Interstitial ordering on the pyrochlore lattice, with V₁, V₃, V₃′ and V₄

The infinite pyrochlore lattice has sites (0,0,0), (1,1,0), (1,0,1), (0,1,1), repeated with periods (2,2,0), (2,0,2) and (0,2,2), with metric R² = x² + y² + z². Each site has an occupation n = 0 or 1, and H = Σ V nᵢnⱼ, counting each pair once, with couplings labelled by symmetry class. The particles model guest atoms in the octahedral sites of a spinel framework, ignoring any lower symmetry of the host.

class | R² | example | pairs per site
1 | 2 | (0,0,0) to (1,1,0) | 3
3 | 8 | (0,0,0) to (−2,2,0), no site at its midpoint | 3
3′ | 8 | (0,0,0) to (2,2,0), a site at its midpoint | 3
4 | 10 | (0,0,0) to (−3,1,0) | 6

Bound the least energy per site E₀ at each filling θ from 0 to 1/2, for (V₁, V₃, V₃′, V₄) = (20, 2, −10, 9), (−20, 18, 19, −18), (4, 1, 1, 1), (−4, 1, −2, 2) and (4, 2, 3, 3).

With spatial averages θ = ⟨n⟩ and P = ⟨nᵢnⱼ⟩, the energy per site is E = 3V₁P₁ + 3V₃P₃ + 3V₃′P₃′ + 6V₄P₄. An inequality that holds in every state of a small cluster can be averaged over all the cluster's symmetry images. That makes it a linear constraint on these moments in any configuration, periodic or not. Below, a, b, c, … are the values on a cluster's sites, in order, and brackets give the classes of their pairs. Coexisting domains of two structures attain the chord between their points (θ, E). Kanamori's method proves a chord to be E₀ by writing E minus the chord as a sum of nonnegative terms.

For (20, 2, −10, 9), E = 60P₁ + 6P₃ − 30P₃′ + 54P₄. A search of periodic cells suggests these structures, with moments (θ, P₁, P₃, P₃′, P₄):
I: the empty lattice; (0, 0, 0, 0, 0); E = 0
II: particles only where x − y + z ≡ 2 mod 4 (4-site cell); (1/4, 0, 1/4, 1/4, 0); E = −6
III: particles only where x ≡ 1 mod 2 (4-site cell); (1/2, 1/6, 1/2, 1/2, 1/6); E = 7

On the pair a (0,0,0), b (−2,2,0) [in class 3], L₁ = ⟨b(1−a)⟩ = θ − P₃ ≥ 0.
On the equilateral triangle a (0,0,0), b (2,2,0), c (2,0,2) [bc in class 3; ab, ac in 3′], the integer N = b+c−a has ⟨N⟩ = θ and ⟨N²⟩ = 3θ + 2P₃ − 4P₃′, so N(N−1) ≥ 0 gives L₂ = θ + P₃ − 2P₃′ ≥ 0.
Chord I–II is exact, as E + 24θ = 9L₁ + 15L₂ + 60P₁ + 54P₄ ≥ 0.
On the tetrahedron a (0,0,0), b (−3,1,0), c (−3,0,1), d (0,1,1) [ad, bc in 1; ab, ac, bd, cd in 4], N = a+b+c+d has ⟨N⟩ = 4θ and ⟨N²⟩ = 4θ + 4P₁ + 8P₄, so (N−1)(N−2) ≥ 0 gives L₃ = 1 − 4θ + 2P₁ + 4P₄ ≥ 0.
On the regular tetrahedron a (0,0,0), b (1,1,0), c (1,0,1), d (0,1,1) [all pairs in class 1], N = a+b+c+d has ⟨N⟩ = 4θ and ⟨N²⟩ = 4θ + 12P₁, so (N−1)(N−2) ≥ 0 gives L₄ = 1 − 4θ + 6P₁ ≥ 0.
Chord II–III is exact, as E − (52θ − 19) = 9L₁ + 15L₂ + (27/2)L₃ + (11/2)L₄ ≥ 0.

So at chemical potential μ the ground state has θ = 1/4 for −24 < μ < 52. A linear program at fixed θ also bounds E₀, starting from the range that the one-site moment leaves each term alone (Fréchet's inequalities). The table gives its bound at the θ of II and III as larger clusters are admitted, and the worst gap there, relative to the 31/2 by which III beats a random arrangement with the same θ, which has E = 45/2.

θ | 1/4 | 1/2 | gap
each term alone (Fréchet) | −15/2 | −15 | 142%
plus L on ≤ 3 sites | −6 | −12 | 123%
plus L on ≤ 4 sites | −6 | 7 | 0

For (−20, 18, 19, −18), E = −60P₁ + 54P₃ + 57P₃′ − 108P₄. The candidates are:
I: θ = 0, E = 0
IV: particles only at (0,0,0), (1,1,0), (1,0,1), (0,1,1), with periods (4,0,0), (0,4,0), (0,0,4) (16-site cell); (1/4, 1/8, 0, 0, 1/8); E = −21
V: particles only where y ≡ 0, 3 mod 4 (8-site cell); (1/2, 1/3, 1/6, 1/6, 1/3); E = −75/2

On (0,0,0), (1,1,0), (2,2,0) [ab, bc in 1; ac in 3′], (a−b+c)(a−b+c−1) ≥ 0 gives L₅ = θ − 2P₁ + P₃′ ≥ 0.
On (3,−1,0), (0,0,0), (1,1,0) [bc in 1; ac in 3; ab in 4], (a−b+c)(a−b+c−1) ≥ 0 gives L₆ = θ − P₁ + P₃ − P₄ ≥ 0.
On (3,−1,0), (0,0,0), (2,2,0) [bc in 3′; ab, ac in 4], (b+c−a)(b+c−a−1) ≥ 0 gives L₇ = θ + P₃′ − 2P₄ ≥ 0.
Chord I–IV is exact, as E + 84θ = (33/2)L₅ + 27L₆ + (81/2)L₇ + 27P₃ ≥ 0.
On the regular tetrahedron a (0,0,0), b (2,2,0), c (2,0,2), d (0,2,2) [bc, bd, cd in 3; ab, ac, ad in 3′], N = a+b+c+d has ⟨N⟩ = 4θ and ⟨N²⟩ = 4θ + 6P₃ + 6P₃′, so (N−1)(N−2) ≥ 0 gives L₈ = 1 − 4θ + 3P₃ + 3P₃′ ≥ 0.
Chord IV–V is exact, as E − (−66θ − 9/2) = (39/4)L₅ + (81/2)L₆ + (135/4)L₇ + (9/2)L₈ ≥ 0.
So θ = 1/4 for −84 < μ < −66. At θ = 1/2 the linear program's bound, with Fréchet's inequalities always kept, drops from −75/2 to −251/6 without L₅, −93/2 without L₆, −105/2 without L₇ and −42 without L₈. No other single L matters there.

For (4, 1, 1, 1), E = 12P₁ + 3P₃ + 3P₃′ + 6P₄. The candidates are:
I: θ = 0, E = 0
VI: particles only at (0,0,0), (2,3,1), (3,1,2), (1,2,3), with periods (4,0,0), (0,4,0), (0,0,4) (16-site cell); (1/4, 0, 0, 0, 0); E = 0
VII: particles only where 2x + y ≡ 0, 3 mod 4 (8-site cell); (1/2, 1/6, 1/6, 1/6, 1/6); E = 4

Chord I–VI is exact, as E = 12P₁ + 3P₃ + 3P₃′ + 6P₄ ≥ 0.
Chord VI–VII is exact, as E − (16θ − 4) = (3/2)L₃ + (3/2)L₄ + L₈ ≥ 0.
So θ = 1/4 for 0 < μ < 16. At θ = 1/2 the linear program's bound drops from 4 to 3 without L₃, 5/2 without L₄ and 3 without L₈. No other single L matters there.

For (−4, 1, −2, 2), E = −12P₁ + 3P₃ − 6P₃′ + 12P₄. The candidates are:
I: θ = 0, E = 0
VIII: particles only where x + y − z ≡ 0 mod 8 (8-site cell); (3/8, 1/4, 1/8, 1/4, 0); E = −33/8
IX: vacancies only where x + y − z ≡ 0 mod 8 (8-site cell); (5/8, 1/2, 3/8, 1/2, 1/4); E = −39/8

On the tetrahedron a (2,−1,1), b (1,0,1), c (0,0,0), d (−1,−1,0) [ab, bc, cd in 1; da in 4], one of a = b, b = c, c = d, d ≠ a must fail. Their failure rates obey 3(2θ − 2P₁) + (1 − 2θ + 2P₄) ≥ 1, or L₉ = 2θ − 3P₁ + P₄ ≥ 0.
Chord I–VIII is exact, as E + 11θ = 3L₂ + 4L₉ + 8P₄ ≥ 0.
On the tetrahedron a (0,1,1), b (0,0,0), c (3,−1,0), d (3,2,1) [ab in 1; bc, cd, da in 4], one of a = b, b ≠ c, c ≠ d, d ≠ a must fail. Their failure rates obey (2θ − 2P₁) + 3(1 − 2θ + 2P₄) ≥ 1, or L₁₀ = 1 − 2θ − P₁ + 3P₄ ≥ 0.
Chord VIII–IX is exact, as E − (−3θ − 3) = 3L₂ + 3L₉ + 3L₁₀ ≥ 0.
So θ = 3/8 for −11 < μ < −3. At θ = 3/8 the linear program's bound drops from −33/8 to −21/4 without L₂ and −41/8 without L₉. No other single L matters there.

For (4, 2, 3, 3), E = 12P₁ + 6P₃ + 9P₃′ + 18P₄. The candidates are:
I: θ = 0, E = 0
VI: θ = 1/4, E = 0
X: particles only where 5x + z ≡ 0, 1, 4, 7, 8 mod 12 (24-site cell); (5/12, 1/9, 5/36, 1/12, 1/9); E = 59/12
VII: θ = 1/2, E = 15/2

Chord I–VI is exact, as E = 12P₁ + 6P₃ + 9P₃′ + 18P₄ ≥ 0.
On a (0,−2,−2), b (2,0,−2), c (2,−2,0), d (0,0,0), e (4,0,0), f (2,2,0), g (2,0,2), k (4,2,2), add these lines, whose means follow the arrows:
  −(a + k) − 2(b + c + d + e + f + g) → −14θ
  bc + bd + cd + ef + eg + fg → 6P₃
  ab + ac + ad + be + bf + ce + cg + df + dg + ek + fk + gk → 12P₃′
Over 2⁸ states the least sum is −4, so L₁₁ = 2 − 7θ + 3P₃ + 6P₃′ ≥ 0.
On a (0,−1,−1), b (3,0,−1), c (2,1,−1), d (1,2,−1), e (3,−1,0), f (0,0,0), g (1,1,0), k (2,2,0), l (2,−1,1), m (1,0,1), o (0,1,1), p (3,2,1), r (1,−1,2), s (2,0,2), t (3,1,2), u (0,2,2), add:
  −5(a + c + f + k + l + o + s + u) − 6(b + d + e + g + m + p + r + t) → −88θ
  3(bc + cd + dg + dk + el + gm + kp + lr + mr + rs + st) + 2(af + be + cg + fg + fm + fo + gk + go + lm + mo + ms + ou + pt) + ck + ls → 61P₁
  2(ac + al + bp + et + ku + su) + bm + eg + gt + mp → 16P₃
  3(bd + dp + er + rt) + 2(ao + co + dm + fk + fs + fu + gr + lo) → 28P₃′
  3(ab + ae + pu + tu) + 2(bs + bt + ct + ek + ep + lp) + ad + ar + bf + cs + du + ef + kl + op + ot + ru → 34P₄
Over 2¹⁶ states the least sum is −22, so L₁₂ = 22 − 88θ + 61P₁ + 16P₃ + 28P₃′ + 34P₄ ≥ 0.
On a cluster of 16 sites, optimized weights (not listed), checked on all 2¹⁶ states, give L₁₃ = 33 − 132θ + 82P₁ + 22P₃ + 58P₃′ + 58P₄ ≥ 0.
Chord VI–X is not proved: E − ((59/2)θ − 21295/2856) = (3505/952)L₃ + (150/119)L₈ + (116/357)L₁₁ + (1/1428)L₁₂ + (20/357)L₁₃ ≥ 0 falls 29/357 short, at moments (515/1428, 80/1071, 515/4284, 13/476, 157/2142) for which no structure was found.
Chord X–VII is exact, as E − (31θ − 8) = (9/2)L₃ + (1/2)L₄ + L₈ + L₁₁ ≥ 0.
At θ = 1/2 the linear program's bound drops from 15/2 to 2669/434 without L₃, 653/88 without L₄, 29/4 without L₈ and 378/53 without L₁₁. No other single L matters there.

The searches whose results were kept took 2 s.